Exactly solvable pieces for the spin-2 Heisenberg model on a six-coordinated tetragonal net, J = (1, 2/3)

Spins 2 sit on an infinite six-coordinated tetragonal net. Its 3D cell has two sites (A1, A2), and A1(0,0,1) is A1 shifted by (0,0,1) cells. Each cell's six bonds form two symmetry classes:
class 1, J₁ = 1: A1–A1(0,0,1), A2–A2(0,1,0) (making chains)
class 2, J₂ = 2/3: A1–A2, A1–A2(1,0,0), A1–A2(0,0,−1), A1–A2(1,−1,0) (making a connected net)
H = Σ J Sᵢ·Sⱼ counts each bond once, with ħ = 1. Bound the ground-state energy per site, e.

Decimal bounds are rounded outwards (lower ones down, upper ones up). Gaps and percentages come from the printed numbers.

Let cₖ be the mean of ⟨S·S⟩ over class k. The classes have 1 and 2 bonds per site, so e = c₁ + (4/3)c₂. An operator inequality on a small piece, averaged over its symmetry copies, constrains c₁ and c₂ in any state. Minimizing e under such constraints gives a lower bound. A piece's sites are numbered as listed, and a sum of spins shares its letter with its quantum number.

Single bonds allow −6 ≤ c₁, c₂ ≤ 4, so e ≥ −14, with the optimum c = (−6, −6).

Stars.
(a) On the four-arm star {A1, A2, A1(0,0,1), A1(0,0,−1), A2(1,0,0)}, K = S₂+S₃+S₄+S₅ and T = S₁+K give S₁·K = (1/2)T(T+1) − (1/2)K(K+1) − 3, with minimum −18 at (K, T) = (8, 6) (next −16 at (7, 5), then −14 at (6, 4)). Its bonds 1–3, 1–4 (class 1) and 1–2, 1–5 (class 2) give 2c₁ + 2c₂ ≥ −18, which the last optimum's −24 violates.
(b) On the six-arm star {A1, A2, A1(0,0,1), A1(0,0,−1), A2(1,0,0), A2(0,0,−1), A2(1,−1,0)}, K = S₂+…+S₇ and T = S₁+K give S₁·K = (1/2)T(T+1) − (1/2)K(K+1) − 3, with minimum −26 at (K, T) = (12, 10) (next −24 at (11, 9), then −22 at (10, 8)). Its bonds 1–3, 1–4 (class 1) and 1–2, 1–5, 1–6, 1–7 (class 2) give 2c₁ + 4c₂ ≥ −26, which the last optimum's −36 violates.
By (a) and (b), e = (1/3)(2c₁ + 2c₂) + (1/6)(2c₁ + 4c₂) ≥ −6 − 13/3 = −31/3, now at c = (−5, −4).

Simplices.
(c) On the triangle {A1, A2, A1(0,0,1)}, T = S₁+S₂+S₃ gives S₁·S₂ + S₁·S₃ + S₂·S₃ = (1/2)T(T+1) − 9, with minimum −9 at T = 0 (next −8 at 1, then −6 at 2). Its bonds 1–3 (class 1) and 1–2, 2–3 (class 2) give c₁ + 2c₂ ≥ −9, which the last optimum's −13 violates.
The new optimum also rests on a piece of an earlier kind.
(d) On the two-arm star {A1, A1(0,0,1), A1(0,0,−1)}, K = S₂+S₃ and T = S₁+K give S₁·K = (1/2)T(T+1) − (1/2)K(K+1) − 3, with minimum −10 at (K, T) = (4, 2) (next −8 at (3, 1), then −7 at (4, 3)). Its two bonds of class 1 give 2c₁ ≥ −10, which the last optimum's −10 just meets.
By (d) and (c), e = (1/6)(2c₁) + (2/3)(c₁ + 2c₂) ≥ −5/3 − 6 = −23/3, now at c = (−5, −2).

Pieces with weighted inner bonds.
(e) On the 5-site piece {A1, A1(0,0,1), A1(0,0,−1), A2(1,0,0), A2(1,−1,0)}, K = S₄+S₅, L = S₂+S₃+K and T = S₁+L give S₁·L + S₄·S₅ = (1/2)T(T+1) − (1/2)L(L+1) + (1/2)K(K+1) − 9, with minimum −17 at (K, L, T) = (1, 5, 3) and (2, 6, 4) (next −16 at (0, 4, 2) and (3, 7, 5)). Its bonds 1–2, 1–3, 4–5 (class 1) and 1–4, 1–5 (class 2) give 3c₁ + 2c₂ ≥ −17, which the last optimum's −19 violates.
(f) On the three-triangle windmill {A1, A2, A1(0,0,1), A1(0,0,−1), A2(0,0,−1), A2(1,0,0), A2(1,−1,0)}, K = S₂+S₃, L = S₄+S₅, M = S₆+S₇, N = K+L+M and T = S₁+N give 3S₁·N + 3S₆·S₇ + 2S₄·S₅ + 2S₂·S₃ = (3/2)T(T+1) − (3/2)N(N+1) + (3/2)M(M+1) + L(L+1) + K(K+1) − 51, with minimum −63 at (K, L, M, N, T) = (2, 2, 1, 5, 3), (2, 2, 2, 6, 4), (2, 3, 1, 6, 4), (2, 3, 2, 7, 5) and others (next −61). Its bonds 1–3, 1–4, 6–7 (class 1) and 1–2, 1–5, 1–6, 1–7, 2–3, 4–5 (class 2), counted with their weights, give 9c₁ + 16c₂ ≥ −63, which the last optimum's −77 violates.
By (e) and (f), e = (2/15)(3c₁ + 2c₂) + (1/15)(9c₁ + 16c₂) ≥ −34/15 − 21/5 = −97/15, now at c = (−73/15, −6/5).

Trial states give upper bounds.
Point the spins in a plane, with A1 at 0°, A2 at 110°, and turn them by 0°, 220° and 220° per cell along the three axes. Then c₁ = 4cos 140° and c₂ = 4cos 110°, so e ≤ −4.8882.
Put the whole cell up, reversing with each step along the second or third axis. Then 2 of 2 and 2 of 4 bonds are antiparallel, so c = (−4, 0) and e ≤ −4.
On each antiparallel bond, with i up and j down, now apply exp(−2iθ SˣᵢSʸⱼ), and write s = sin θ, u = cos θ. These gates commute, and a partner of spin S shortens a site's mean spin by u^(2S). Summing 2S over a site's partners gives m = 16. With g = uᵐ⁻¹, a gated bond's ⟨S·S⟩ is multiplied by gᵢgⱼ + s(gᵢ + gⱼ), and any other's by u^(2S) for each partner that its ends don't share:
  c₁ = −4u³⁰ − 8su¹⁵
  c₂ = 2u²⁴ − 2u³⁰ − 4su¹⁵
At s = 0.09, c ≈ (−4.2180, −0.2950) and e ≤ −4.6113.

Each row keeps the pieces above it, except in the last column. Gaps run from the exact fractions above to the −4.8882 of the coplanar state, relative to its magnitude.
pieces added | inequalities kept for these pieces (the strongest for each left side) | e ≥ | gap | e ≥ from these and single bonds
single bonds | 4 | −14.0000 | 186% | −14.0000
stars | 6 | −10.3334 | 111% | −10.3334
simplices | 1 | −7.6667 | 57% | −8.0000
pieces with weighted inner bonds | 78 | −6.4667 | 32% | −6.4667
The last column also rests on:
  for simplices, e = (1/3)c₁ + (2/3)(c₁ + 2c₂) ≥ −2 − 6 = −8
Of the inequalities kept in all rows together, 79 aren't printed above, as no bound in the table needs them.

So −6.4667 ≤ e ≤ −4.8882. The coplanar state, with c ≈ (−3.06418, −1.36808), leaves slack 5.0713 in (e) and 13.5331 in (f). Multiplied by 2/15 and 1/15, that is 43% and 57% of the gap of 1.5785. With e ≤ −4.8882, the inequalities above force −5.000 ≤ c₁ ≤ 1.448; −4.752 ≤ c₂ ≤ 0.084.

Varying J₂ alone also uses:
  c₁ + 8c₂ ≥ −32, from weights 2 (1–2, 1–3, 1–4, 1–5) and 1 (4–5) on the 5-site piece {A1, A2, A2(0,0,−1), A2(1,0,0), A2(1,−1,0)}
  5c₁ + 12c₂ ≥ −44, from weights 2 (1–2, 1–3, 1–4, 1–5, 1–6, 1–7, 4–5, 6–7) and 1 (2–3) on the three-triangle windmill {A1, A2(1,0,0), A2(1,−1,0), A2, A1(0,0,1), A1(0,0,−1), A2(0,0,−1)}
  8c₁ + 16c₂ ≥ −60, from weights 3 (1–2, 1–3, 1–4, 1–5, 1–6, 1–7) and 2 (2–3, 4–5, 6–7) on the three-triangle windmill {A1, A2, A1(0,0,1), A1(0,0,−1), A2(0,0,−1), A2(1,0,0), A2(1,−1,0)}
  8c₁ + 18c₂ ≥ −66, from weights 3 (1–2, 1–3, 1–4, 1–5, 1–6, 1–7, 4–5, 6–7) and 2 (2–3) on the three-triangle windmill {A1, A2(1,0,0), A2(1,−1,0), A2, A1(0,0,1), A1(0,0,−1), A2(0,0,−1)}
The bound is then a broken line:
J₂ | optimal c | e ≥
0 to 1/3 | (−5, −1) | −5 − 2J₂
1/3 to 8/9 | (−73/15, −6/5) | −73/15 − (12/5)J₂
8/9 to 1 | (−3, −9/4) | −3 − (9/2)J₂
1 to 9/8 | (−3/2, −3) | −3/2 − 6J₂
9/8 to 6/5 | (0, −11/3) | −(22/3)J₂
6/5 to 2 | (8/7, −29/7) | 8/7 − (58/7)J₂